Five particles on a line with contact forces, of masses 9, 9, 9, 1 and 1

In the 1D continuum (ħ = 1), five particles with masses 9, 9, 9, 1 and 1 have
H = p₁²/18 + p₂²/18 + p₃²/18 + p₄²/2 + p₅²/2 − 2δ(x₁₂) − 2δ(x₁₃) − δ(x₁₄) − 6δ(x₁₅) − 2δ(x₂₃) − δ(x₂₄) − 6δ(x₂₅) − δ(x₃₄) − 6δ(x₃₅).
E is the bottom of the spectrum at zero total momentum, with no exchange symmetry imposed. Here xᵢⱼ = xᵢ − xⱼ.

Final and intermediate bounds are rounded outwards (lower ones down, upper ones up). Percentage gaps come from the printed bounds.

1. Pairs. If the momentum k is conjugate to a separation x, the lowest level of ak² − gδ(x) is −g²/(4a). A sum of such terms is at least the sum of their minima, and repulsions can be dropped. If each particle splits its kinetic energy equally among its attractive pairs, they get a = 1/36, 1/36, 13/72, 13/72, 1/36, 13/72, 13/72, 13/72, 13/72, and E ≥ −(3·4/(1/36) + 3/(13/72) + 3·36/(13/72))/4 = −3402/13 ≥ −261.7.

2. Local energy. The kinks of ψ = exp(−0.9(10|x₁₂| + 10|x₁₃| + |x₁₄| + 6|x₁₅| + 10|x₂₃| + |x₂₄| + 6|x₂₅| + |x₃₄| + 6|x₃₅|)) cancel every δ. With the particles in a given order, ψ decays along each gap at a rate that sums the coefficients across it. Let Q = Σ (change of rate at a particle)²/(its mass). With rates in units of 0.9, Hψ/ψ = −0.405Q. Up to symmetry the orders are
12345: rates 27, 34, 21, 18; Q = 27²/9 + 7²/9 + 13²/9 + 3² + 18² = 3944/9
12354: rates 27, 34, 21, 3; Q = 27²/9 + 7²/9 + 13²/9 + 18² + 3² = 3944/9
12435: rates 27, 34, 33, 18; Q = 27²/9 + 7²/9 + 1² + 15²/9 + 18² = 3928/9
12453: rates 27, 34, 33, 27; Q = 27²/9 + 7²/9 + 1² + 6² + 27²/9 = 1840/9
12534: rates 27, 34, 28, 3; Q = 27²/9 + 7²/9 + 6² + 25²/9 + 3² = 1808/9
12543: rates 27, 34, 28, 27; Q = 27²/9 + 7²/9 + 6² + 1² + 27²/9 = 1840/9
14235: rates 27, 28, 33, 18; Q = 27²/9 + 1² + 5²/9 + 15²/9 + 18² = 3904/9
14253: rates 27, 28, 33, 27; Q = 27²/9 + 1² + 5²/9 + 6² + 27²/9 = 1816/9
15234: rates 27, 33, 28, 3; Q = 27²/9 + 6² + 5²/9 + 25²/9 + 3² = 1784/9
41235: rates 3, 28, 33, 18; Q = 3² + 25²/9 + 5²/9 + 15²/9 + 18² = 3872/9
By Barta's inequality a worst order, 12345, gives E ≥ −0.405·(3944/9) ≥ −177.5.

3. The same ψ as a trial state. An order's weight is its relative multiplicity (1 unless marked) over the product of its rates:
Σ weights = 1/347004 + 1/57834 + 1/545292 + 1/817938 + 1/77112 + 1/694008 + 1/449064 + 1/673596 + 1/74844 + 1/49896 ≤ 0.000074753,
Σ weights·Q = (3944/9)/347004 + (3944/9)/57834 + (3928/9)/545292 + (1840/9)/817938 + (1808/9)/77112 + (1840/9)/694008 + (3904/9)/449064 + (1816/9)/673596 + (1784/9)/74844 + (3872/9)/49896 ≥ 0.025326,
so E ≤ −0.405·0.025326/0.000074753 ≤ −137.2.

Result: −177.5 ≤ E ≤ −137.2. Relative to the trial state's total binding, 137.2, the gaps are 90.7% (equal shares) and 29.4% (local energy). Orders equivalent to 12345 hold 3.9% of ψ², and those equivalent to 41235, with the largest weight, hold 26.8%.

The same argument bounds each pair of fragments. Their largest Q add up to one of these values, each shown for one split:
2345 and 1: 17²/9 + 3²/9 + 2² + 12² = 1630/9
1235 and 4: 26²/9 + 6²/9 + 14²/9 + 18² = 3824/9
1234 and 5: 21²/9 + 1²/9 + 1² + 21²/9 = 892/9
345 and 12: 7²/9 + 1² + 6² + 10²/9 + 10²/9 = 194/3
235 and 14: 16²/9 + 4²/9 + 12² + 1²/9 + 1² = 526/3
234 and 15: 11²/9 + 11²/9 + 6²/9 + 6² = 602/9
123 and 45: 20²/9 + 20²/9 = 800/9
So the break-up threshold is at least −0.405·(3824/9) ≥ −172.1, which is too low for −137.2 to prove binding.